From DQG towards DQG+T1+T2, one inequality at a time: CH₂N₂O₂ (SMILES C=N[N+](=O)[O-]) with N1–N2 at 2.3 Å, (8e, 7o)

The model geometry is Cs, with these bond lengths in Å: C–N1 1.25; N1–N2 1.38; N2–O1, N2–O2 1.20; C–H1 1.09; C–H2 1.08. Angles: N2–N1–C 127°, O1–N2–N1 116°, H1–C–N1 124°, H2–C–N1 118°. Dihedrals: O1–N2–N1–C −93°, N2–N1–C–H1 0°, H2–C–N1–N2 180°. From there N1–N2 is set to 2.3 Å, the pieces moving rigidly. H is the Coulomb Hamiltonian of 8 electrons in the 7 natural orbitals of a ¹A′ CASSCF/6-31G solution, with 15 inner orbitals (11 a′, 4 a″) kept full. This finite model is defined by its integrals in double precision, and its lower bounds say nothing about the continuum.

Orbitals (Cs labels; main atomic weights):
1 (a′): π(N–O); O 2p 50%, N2 2p 45%
2 (a″): π(C–N1); N1 2p 54%, C 2p 46%
3 (a″): nonbonding; O 2p 100%
4 (a′): σ(N1–N2); N1 2p 45%, N2 2p 24%, O 2p 19%
5 (a′): σ*(N1–N2); N1 2p 48%, N2 2p 21%, O 2p 17%
6 (a′): π*(N–O); O 2p 52%, N2 2p 45%
7 (a″): π*(C–N1); C 2p 53%, N1 2p 46%

The determinant Φ with occupations |2222000⟩ lies at −297.1676 hartree. E is H's lowest singlet eigenvalue, in millihartree (mEh) from there, and −E will be called the correlation energy. Starting from the DQG lower bound, how much does each short violated inequality of type T1 or T2 buy?

Energy bounds are rounded outwards (lower ones down, upper ones up). The gaps and percentages that follow come from the printed numbers.

⟨H⟩ is linear in the one- and two-electron density matrices (the moments), so its minimum under conditions that every state obeys is a lower bound, here certified in interval arithmetic. The minimizing moments are called the optimum. With annihilators a, occupations n = a†a and their total N, ⟨B†B⟩ ≥ 0 for any linear combination B of monomials aa (D), a†a† (Q) or a†a (G). For aaa (T1) or a†aa (T2), the three-electron terms cancel in ⟨B†B + BB†⟩ ≥ 0. The moments are spin-invariant, and obey the sum rules ⟨X(N − 8)⟩ = ⟨XS_z⟩ = 0 for X = 1 or a†a.

Full CI (254 ¹A′ functions) gives a state Ψ with the leading weights |2222000⟩ 0.680, |2220200⟩ 0.203, |2202020⟩ 0.038, |2022002⟩ 0.033, |2020202⟩ 0.011, |2200220⟩ 0.011 and occupations 1.979, 1.897, 1.892, 1.535, 0.470, 0.124, 0.103. Ψ proves E ≤ −202.304 and is numerically exact, so a lower bound's gap to that is its own slack. DQG gives E ≥ −212.60, a gap of 5.1% of the correlation energy, and DQG+T1+T2 gives E ≥ −202.529 (0.11%, in 1.2 s). Each step below finds a few monomials that expose a violation in the last optimum, imposes the condition on all their combinations (a small block of its matrix), and minimizes again. Progress is given as a share of the way from DQG to DQG+T1+T2. Moments are uncertified, and those of the DQG optimum include the occupations 1.965, 1.886, 1.875, 1.539, 0.492, 0.130, 0.113.

Step 1. The optimum violates T1 on orbitals 2 [π(C–N1)], 5 [σ*(N1–N2)] and 7 [π*(C–N1)]. For B = a₇↑a₅↑a₂↓ (braces are anticommutators), {B†, B} = n₂↓n₅↑n₇↑ + (1−n₂↓)(1−n₅↑)(1−n₇↑) = 1 − n₂↓ − n₅↑ − n₇↑ + n₂↓n₅↑ + n₂↓n₇↑ + n₅↑n₇↑ has the rounded mean 0.000 in Ψ, but −0.011 in that optimum. Then E ≥ −212.12, up by 0.48, and 4.8% of the way.

Step 2. The optimum violates T2 on orbitals 2 [π(C–N1)], 4 [σ(N1–N2)], 5 [σ*(N1–N2)] and 7 [π*(C–N1)]. Take B₁ = a†₅↓a₇↓a₇↑ and B₂ = a†₄↑a₇↑a₂↑.
rounded mean of | Ψ | after step 1
{B₁†, B₁} = (1−n₅↓)n₇↑n₇↓ + n₅↓(1−n₇↑)(1−n₇↓) = n₅↓ − n₅↓n₇↑ − n₅↓n₇↓ + n₇↑n₇↓ | 0.255 | 0.261
{B₂†, B₂} = n₂↑(1−n₄↑)n₇↑ + (1−n₂↑)n₄↑(1−n₇↑) | 0.004 | −0.002
{B₁†, B₂} = −[n₇↑ + (1−n₇↑)]a†₄↑a†₇↓a₅↓a₂↑ = −a†₄↑a†₇↓a₅↓a₂↑ | 0.031 | 0.047
The last column's −0.002 for B₂ is already impossible, and the cross term makes it worse. For B = B₁ − 4B₂, ⟨B†B + BB†⟩ = 0.261 − 16×0.002 − 8×0.047 = −0.147, against 0.071 in Ψ. Then E ≥ −211.16, up by 0.96, and 14% of the way.

Step 3. The optimum violates T2 on orbitals 3 [nonbonding], 5 [σ*(N1–N2)], 6 [π*(N–O)] and 7 [π*(C–N1)]. Take B₁ = a†₇↓a₆↑a₃↑ and B₂ = a†₇↓a₇↑a₅↑.
rounded mean of | Ψ | after step 2
{B₁†, B₁} = n₃↑n₆↑(1−n₇↓) + (1−n₃↑)(1−n₆↑)n₇↓ = n₇↓ + n₃↑n₆↑ − n₃↑n₇↓ − n₆↑n₇↓ | 0.008 | 0.001
{B₂†, B₂} = n₅↑n₇↑(1−n₇↓) + (1−n₅↑)(1−n₇↑)n₇↓ | 0.000 | −0.002
{B₁†, B₂} = [(1−n₇↓) + n₇↓]a†₃↑a†₆↑a₇↑a₅↑ = a†₃↑a†₆↑a₇↑a₅↑ | 0.000 | −0.007
The last column's −0.002 for B₂ is already impossible, and the cross term makes it worse. For B = B₁ + B₂, ⟨B†B + BB†⟩ = 0.001 − 0.002 − 2×0.007 = −0.015, against 0.008 in Ψ. Then E ≥ −211.11, up by 0.05, and 15% of the way.

Step 4. The optimum violates T1 on orbitals 1 [π(N–O)], 3 [nonbonding] and 6 [π*(N–O)]. Take B₁ = a₃↓a₃↑a₁↑ and B₂ = a₆↓a₆↑a₁↑.
rounded mean of | Ψ | after step 3
{B₁†, B₁} = n₁↑n₃↑n₃↓ + (1−n₁↑)(1−n₃↑)(1−n₃↓) = 1 − n₁↑ − n₃↑ − n₃↓ + n₁↑n₃↑ + n₁↑n₃↓ + n₃↑n₃↓ | 0.936 | 0.932
{B₂†, B₂} = n₁↑n₆↑n₆↓ + (1−n₁↑)(1−n₆↑)(1−n₆↓) | 0.052 | 0.046
{B₁†, B₂} = [n₁↑ + (1−n₁↑)]a†₃↑a†₃↓a₆↓a₆↑ = a†₃↑a†₃↓a₆↓a₆↑ | −0.219 | −0.224
In the last column the cross term's size exceeds the Cauchy–Schwarz limit √(0.932×0.046) = 0.207. For B = B₁ + 4B₂, ⟨B†B + BB†⟩ = 0.932 + 16×0.046 − 8×0.224 = −0.124, against 0.016 in Ψ. Then E ≥ −210.31, up by 0.80, and 23% of the way.

Step 5. The optimum violates T2 on orbitals 2 [π(C–N1)], 4 [σ(N1–N2)], 5 [σ*(N1–N2)] and 7 [π*(C–N1)]. Take B₁ = a†₄↓a₂↓a₂↑ and B₂ = a†₅↑a₇↑a₂↑.
rounded mean of | Ψ | after step 4
{B₁†, B₁} = n₂↑n₂↓(1−n₄↓) + (1−n₂↑)(1−n₂↓)n₄↓ = n₄↓ + n₂↑n₂↓ − n₂↑n₄↓ − n₂↓n₄↓ | 0.252 | 0.256
{B₂†, B₂} = n₂↑(1−n₅↑)n₇↑ + (1−n₂↑)n₅↑(1−n₇↑) | 0.004 | 0.000
{B₁†, B₂} = [n₂↑ + (1−n₂↑)]a†₂↓a†₅↑a₇↑a₄↓ = a†₂↓a†₅↑a₇↑a₄↓ | −0.031 | −0.042
In the last column B₂ has a mean square of about zero, which by Cauchy–Schwarz leaves no room for such a cross term. For B = B₁ + 4B₂, ⟨B†B + BB†⟩ = 0.256 + 16×0.000 − 8×0.042 = −0.080, against 0.068 in Ψ. Then E ≥ −210.15, up by 0.16, and 24% of the way.

Step 6. The optimum violates T2 on orbitals 2 [π(C–N1)], 6 [π*(N–O)] and 7 [π*(C–N1)]. For B = a†₆↓a₇↑a₂↑, {B†, B} = n₂↑(1−n₆↓)n₇↑ + (1−n₂↑)n₆↓(1−n₇↑) = n₆↓ − n₂↑n₆↓ + n₂↑n₇↑ − n₆↓n₇↑ has the mean 0.002 in Ψ, but −0.006 in that optimum. Then E ≥ −210.06, up by 0.09, and 25% of the way.

Step 7. The optimum violates T2 on orbitals 2 [π(C–N1)], 4 [σ(N1–N2)], 5 [σ*(N1–N2)] and 7 [π*(C–N1)]. Take B₁ = a†₄↓a₇↑a₂↑ and B₂ = a†₅↓a₇↑a₂↑.
rounded mean of | Ψ | after step 6
{B₁†, B₁} = n₂↑(1−n₄↓)n₇↑ + (1−n₂↑)n₄↓(1−n₇↑) = n₄↓ − n₂↑n₄↓ + n₂↑n₇↑ − n₄↓n₇↑ | 0.000 | 0.000
{B₂†, B₂} = n₂↑(1−n₅↓)n₇↑ + (1−n₂↑)n₅↓(1−n₇↑) | 0.000 | −0.002
{B₁†, B₂} = −[n₂↑n₇↑ − (1−n₂↑)(1−n₇↑)]a†₅↓a₄↓ = (1 − n₂↑ − n₇↑)a†₅↓a₄↓ | 0.000 | −0.006
The last column's −0.002 for B₂ is already impossible, and the cross term makes it worse. For B = B₁ + B₂, ⟨B†B + BB†⟩ = 0.000 − 0.002 − 2×0.006 = −0.014, against 0.000 in Ψ. Then E ≥ −209.77, up by 0.29, and 28% of the way.

Step 8. The optimum violates T2 on orbitals 3 [nonbonding], 5 [σ*(N1–N2)] and 6 [π*(N–O)]. Take B₁ = a†₅↓a₆↑a₃↑ and B₂ = a†₆↓a₆↑a₃↑.
rounded mean of | Ψ | after step 7
{B₁†, B₁} = n₃↑(1−n₅↓)n₆↑ + (1−n₃↑)n₅↓(1−n₆↑) = n₅↓ − n₃↑n₅↓ + n₃↑n₆↑ − n₅↓n₆↑ | 0.005 | 0.002
{B₂†, B₂} = n₃↑n₆↑(1−n₆↓) + (1−n₃↑)(1−n₆↑)n₆↓ | 0.003 | 0.001
{B₁†, B₂} = −[n₃↑n₆↑ − (1−n₃↑)(1−n₆↑)]a†₆↓a₅↓ = (1 − n₃↑ − n₆↑)a†₆↓a₅↓ | −0.002 | −0.007
In the last column the cross term's size exceeds the Cauchy–Schwarz limit √(0.002×0.001) = 0.001. For B = B₁ + B₂, ⟨B†B + BB†⟩ = 0.002 + 0.001 − 2×0.007 = −0.011, against 0.004 in Ψ. Then E ≥ −209.65, up by 0.12, and 29% of the way.

Some later steps, taken in the same way:
step | type | the block's lowest eigenvalue | E ≥ | of the way | gap over −E
10 | T2 | −0.0081 | −209.00 | 36% | 3.3%
15 | T2 | −0.0019 | −208.63 | 39% | 3.1%
20 | T2 | −0.0032 | −208.38 | 42% | 3.0%
30 | T1 | −0.0013 | −208.07 | 45% | 2.9%
40 | T2 | −0.0012 | −207.85 | 47% | 2.7%

At step 10, withdrawing the block of step 1, 2, 3, 4, 5, 6, 7 or 8 would cost under 0.01, 1.18, 0.03, 1.01, 0.23, 0.04, under 0.01 or 0.13 mEh. After step 40, the whole matrices still have an eigenvalue of −0.012 in T1 and −0.018 in T2.